A particle in a polyiamond of 42 triangles

·· ·· ·· ▲A ▼B ▲C ·· ··
▲D ▼E ▲F ▼G ▲H ▼I ▲J ··
▼K ▲L ▼M ▲N ▼O ▲P ▼Q ▲R
▲S ▼T ▲U ▼V ▲W ▼X ▲Y ▼Z
▼a ▲b ▼c ▲d ▼e ▲f ▼g ▲h
▲i ▼j ▲k ▼l ▲m ▼n ▲o ▼p

These equilateral triangles of side 1 are joined along their common edges. Bound the lowest eigenvalue λ₁ of the continuum −∇² with hard walls. Where is the particle?

Bounds are rounded outwards (lower ones down, upper ones up), and the tabulated levels μ are rounded down. Gaps come from the printed bounds.

The area is 21√3/2, so Faber–Krahn gives λ₁ ≥ 0.9990. Along the three lattice directions, chord lengths ℓ are at most (6, 5, 4) in H, N, O, U, V and c; (5, 5, 4) in F, G, L, M, P, T, W, X, d, e and l; (6, 4, 4) in I. Each chord costs at least π²/ℓ², |∇ψ|² is 2/3 of the three squared derivatives' sum, and no triangle, listed or not, has a smaller Σ1/ℓ² than the first, so λ₁ ≥ (2π²/3)(1/36 + 1/25 + 1/16) ≥ 0.8571.

Crouzeix–Raviart functions are linear on each triangle and match only at edge midpoints. Their lowest level μ obeys μu = 16u − 4s, where s sums u over the other edges of an edge's two triangles. By Collatz–Wielandt, the largest s/u for any positive u on the 54 inner edges bounds μ from below:

edge | u | s | s/u ≤
AB | 10 | 27 + 9 = 36 | 3.600
AG | 27 | 10 + 43 + 48 = 101 | 3.741
BC | 9 | 10 + 21 = 31 | 3.445
CI | 21 | 9 + 43 + 25 = 77 | 3.667
DE | 12 | 12 + 30 = 42 | 3.500
DK | 12 | 12 + 33 = 45 | 3.750
EF | 30 | 12 + 43 + 56 = 111 | 3.700
FG | 43 | 27 + 30 + 56 + 48 = 161 | 3.745
FM | 56 | 30 + 43 + 59 + 78 = 210 | 3.750
GH | 48 | 27 + 43 + 43 + 67 = 180 | 3.750
HI | 43 | 21 + 48 + 67 + 25 = 161 | 3.745
HO | 67 | 48 + 43 + 83 + 75 = 249 | 3.717
IJ | 25 | 21 + 43 + 29 = 93 | 3.720
JQ | 29 | 25 + 55 + 27 = 107 | 3.690
KL | 33 | 12 + 59 + 52 = 123 | 3.728
LM | 59 | 56 + 33 + 52 + 78 = 219 | 3.712
LT | 52 | 33 + 59 + 36 + 66 = 194 | 3.731
MN | 78 | 56 + 59 + 83 + 91 = 289 | 3.706
NO | 83 | 67 + 78 + 91 + 75 = 311 | 3.747
NV | 91 | 78 + 83 + 86 + 93 = 340 | 3.737
OP | 75 | 67 + 83 + 55 + 75 = 280 | 3.734
PQ | 55 | 29 + 75 + 75 + 27 = 206 | 3.746
PX | 75 | 75 + 55 + 85 + 65 = 280 | 3.734
QR | 27 | 29 + 55 + 17 = 101 | 3.741
RZ | 17 | 27 + 35 = 62 | 3.648
ST | 36 | 52 + 17 + 66 = 135 | 3.750
Sa | 17 | 36 + 27 = 63 | 3.706
TU | 66 | 52 + 36 + 86 + 72 = 246 | 3.728
UV | 86 | 91 + 66 + 72 + 93 = 322 | 3.745
Uc | 72 | 66 + 86 + 52 + 66 = 270 | 3.750
VW | 93 | 91 + 86 + 85 + 85 = 347 | 3.732
WX | 85 | 75 + 93 + 85 + 65 = 318 | 3.742
We | 85 | 93 + 85 + 72 + 67 = 317 | 3.730
XY | 65 | 75 + 85 + 35 + 48 = 243 | 3.739
YZ | 35 | 17 + 65 + 48 = 130 | 3.715
Yg | 48 | 65 + 35 + 50 + 29 = 179 | 3.730
ab | 27 | 17 + 52 + 30 = 99 | 3.667
bc | 52 | 72 + 27 + 30 + 66 = 195 | 3.750
bj | 30 | 27 + 52 + 14 + 19 = 112 | 3.734
cd | 66 | 72 + 52 + 72 + 51 = 247 | 3.743
de | 72 | 85 + 66 + 51 + 67 = 269 | 3.737
dl | 51 | 66 + 72 + 26 + 27 = 191 | 3.746
ef | 67 | 85 + 72 + 50 + 43 = 250 | 3.732
fg | 50 | 48 + 67 + 43 + 29 = 187 | 3.740
fn | 43 | 67 + 50 + 24 + 20 = 161 | 3.745
gh | 29 | 48 + 50 + 10 = 108 | 3.725
hp | 10 | 29 + 8 = 37 | 3.700
ij | 14 | 30 + 19 = 49 | 3.500
jk | 19 | 30 + 14 + 26 = 70 | 3.685
kl | 26 | 51 + 19 + 27 = 97 | 3.731
lm | 27 | 51 + 26 + 24 = 101 | 3.741
mn | 24 | 43 + 27 + 20 = 90 | 3.750
no | 20 | 43 + 24 + 8 = 75 | 3.750
op | 8 | 10 + 20 = 30 | 3.750

So μ ≥ 16 − 4×15/4 = 1, from DK, FM, GH, ST, Uc, bc, mn, no and op. Liu's bound 1/λ₁ ≤ 1/μ + (0.1893h)² allows for what such functions miss on triangles of side h. With h = 1 it gives λ₁ ≥ 0.9654. From above, take a continuous piecewise linear ψ with these values on the lattice with h = 1/2, where dots lie on the wall:

                 ·   ·   ·
               ·   2   2   ·
     ·   ·   ·   5   6   4   ·
   ·   3   5   8  10   9   5   ·
 ·   3   7  11  14  14  11   6   ·
   ·   6  12  16  18  16  12   6   ·
     ·  10  16  19  19  16  10   4   ·
   ·   7  14  18  20  18  14   7   ·
 ·   4  10  15  18  18  15   9   ·
   ·   5  11  14  16  14  11   5   ·
     ·   6   9  11  11   9   6   2   ·
   ·   2   4   5   6   5   4   2   ·
 ·   ·   ·   ·   ·   ·   ·   ·   ·

With Σψ² = 8142 and Σψψ′ = 22680 over neighbouring pairs, λ₁ ≤ 32(24426 − 22680)/(24426 + 22680) ≤ 1.187. On finer meshes, the same two methods give:

h | edges | μ | lower | upper | gap/upper | time
1/2 | 234 | 1.112 | 1.101 | 1.178 | 6.5% | 10 ms
1/4 | 972 | 1.129 | 1.126 | 1.150 | 2.1% | 20 ms
1/8 | 3960 | 1.13507 | 1.1343 | 1.1417 | 0.65% | 50 ms
1/16 | 15984 | 1.1369 | 1.1367 | 1.1392 | 0.22% | 0.7 s (also bounding λ₂ to λ₅)

Given λ₂ ≥ 2.51 from the last mesh, Lehmann–Goerisch with 2681 quartic functions narrows this to 1.1379192 ≤ λ₁ ≤ 1.1379257.

From the largest down, the probabilities in the best trial state, and in brackets those of the Crouzeix–Raviart eigenvector at h = 1 (both uncertified), are V 9.0% (8.7%), W 8.7% (8.3%), N 7.6% (7.5%), X 6.3% (6.1%), e 6.3% (6.1%), U 6.2% (6.1%), O 6.2% (6.0%), P 5.3% (5.1%), d 4.7% (4.5%), c 4.5% (4.5%), M 4.2% (4.4%), f 3.3% (3.2%) and the other 30 together 27.7% (29.3%). As rounded, they add up to 100.0% (99.8%).